²⁰⁰Pb in the i13/2–p3/2–f5/2–p1/2 shell model with a contact force

²⁰⁰Pb is modelled as 18 neutrons outside an inert ¹⁸²Pb core, in the finite basis of the orbits 0i13/2, 2p3/2, 1f5/2 and 2p1/2 at ε = 0, 0.7, 1 and 1.6 MeV. They interact only through the contact force −C b³ δ(r₁ − r₂), for oscillator orbitals of length b, with C = 80 MeV. Bound the ground-state energy E, the lowest of 81,273 levels.

Bounds are rounded outwards (lower ones down, upper ones up). Gaps come from the printed numbers, and each set of other percentages is rounded to sum to 100%, counting any unlisted rest.

Some diagonal elements of the interaction V, in MeV:
i13/2–i13/2, J = 0, 2, 4, 6, 8, 10, 12: −3.76, −0.93, −0.50, −0.33, −0.22, −0.15, −0.09
i13/2–p3/2, J = 5…8: −0.48, 0, −0.16, 0
i13/2–f5/2, J = 4…9: 0, −0.10, 0, −0.20, 0, −0.51
p3/2–p3/2, J = 0, 2: −2.32, −0.46
p3/2–f5/2, J = 1…4: 0, −0.15, 0, −0.49
f5/2–f5/2, J = 0, 2, 4: −2.07, −0.47, −0.20
Between J = 0 pairs in i13/2, p3/2, f5/2, p1/2, V ≈ [−3.76, −1.02, −1.49, −0.72; −1.02, −2.32, −1.05, −1.64; −1.49, −1.05, −2.07, −0.74; −0.72, −1.64, −0.74, −1.16].

Average over all determinants of (i13/2)¹⁴ (p3/2)⁴. Pair counts times means of the unrounded V are 91·(−0.28909) for i13/2–i13/2, 56·(−0.13626) for i13/2–p3/2 and 6·(−0.77190) for p3/2–p3/2. With Σε = 2.8, this centroid gives E ≤ −35.76.

H is the sum over 153 pairs of V + (ε₁ + ε₂)/17, whose lowest eigenvalues are at least −5.822 (J = 0⁺), −2.293 (J = 0⁺), −1.857 (J = 2⁺), −0.956 (J = 0⁺), −0.889 (J = 2⁺), −0.806 (J = 4⁺), −0.518 (J = 5⁻) and −0.516 (J = 7⁻). So E ≥ 153·(−5.822) ≥ −890.77. By Yang's bound one pair state holds at most 18·10/(2·26) = 45/13 pairs, so filling the multiplets gives E ≥ (45/13)·(−5.822) + (45/13)·(−2.293) + (225/13)·(−1.857) + (45/13)·(−0.956) + (225/13)·(−0.889) + (405/13)·(−0.806) + (495/13)·(−0.518) + (504/13)·(−0.516) ≥ −143.77.

Minimizing ⟨H⟩ over two-body density matrices that obey necessary conditions gives a lower bound. Coupled to good angular momentum, the matrix has 67 entries. D, Q and G require ⟨O†O⟩ ≥ 0 for O = aa, a†a† and a†a, and T1 and T2 require ⟨O†O + OO†⟩ ≥ 0 for a†a†a† and a†a†a, in blocks labelled by the rank and parity of O. Where a row's optimum clearly violates a block not yet imposed, one is named.
conditions | blocks, largest size | E ≥ | gap | violated eigenvalue | time
D | 15, 6 | −890.630 | 9506% | G(1⁺): −16 | 30 ms
DQ | 30, 6 | −185.452 | 1582% | G(1⁺): −2.8 | 50 ms
DG | 35, 9 | −44.816 | 1.8% | Q(0⁺): −0.32 | 70 ms
DQG | 50, 9 | −44.747 | 0.99% | T2(5/2⁻): −0.093 | 90 ms
+T1 | 80, 16 | −44.747 | 0.99% | T2(5/2⁻): −0.093 | 0.2 s
+T2 | 115, 50 | −44.664 | 0.056% | – | 1 s
From above, Hartree–Fock (0.1 s) gives −35.822, seniority 0 (20 states, 7 ms) gives −44.658 and diagonalization in the better parity sector (40,757 states, 6 s) gives −44.659. So −44.664 ≤ E ≤ −44.659 MeV, with the lower bound from the +T2 row, whose own certificate isn't printed. Gaps to that upper bound are shares of 8.899 MeV, the trial state's gain below the centroid.

In the trial state, the DQG certificate's squares make up its gap of 0.088 MeV (Q 76%, G 24%). Of its 20 G blocks, these matter most. Listed, from unrounded values, are the lowest eigenvalue at the DQ optimum, the MeV lost if the block is dropped, its squares' value in the trial state, and the main transitions in its leading square.
block | eigenvalue | loss | value | transitions
(1⁺) | −2.84 | 8.2 | <0.001 | 55% i13/2→i13/2, 23% p3/2→p3/2, 9% p1/2→p1/2
(3⁺) | −2.60 | 1.7 | 0.004 | 83% i13/2→i13/2, 7% p3/2→p3/2
(9⁺) | −1.49 | 0.26 | <0.001 | 100% i13/2→i13/2
(4⁻) | −1.66 | 0.011 | 0.004 | 69% f5/2→i13/2, 31% i13/2→f5/2

The orbits' occupations (uncertified), and the number of pairs in the fullest J = 0 state, with I the total spin:
optimum | i13/2 | p3/2 | f5/2 | p1/2 | pairs | ⟨I²⟩
DQ | 10.52 | 2.27 | 4.16 | 1.05 | 28.34 | −1158.6
DQG | 10.96 | 2.80 | 3.18 | 1.06 | 3.29 | 0.0
+T1 | 10.96 | 2.80 | 3.18 | 1.06 | 3.29 | 0.0
+T2 | 10.80 | 2.81 | 3.28 | 1.11 | 3.34 | 0.0
Hartree–Fock | 14.00 | 3.50 | <0.001 | 0.50 | 1.00 | 2.4
seniority 0 | 10.79 | 2.80 | 3.29 | 1.12 | 3.34 | 0
diagonalization | 10.79 | 2.80 | 3.29 | 1.12 | 3.34 | 0

With ⟨H⟩ ≤ −44.65 added, the last rung proves that the lowest state has, on average, 10.58 to 11.01 nucleons in i13/2, 2.67 to 2.95 in p3/2, 3.10 to 3.46 in f5/2 and 1.01 to 1.21 in p1/2. So i13/2 holds at least 2.99 fewer than the 14 of simple filling.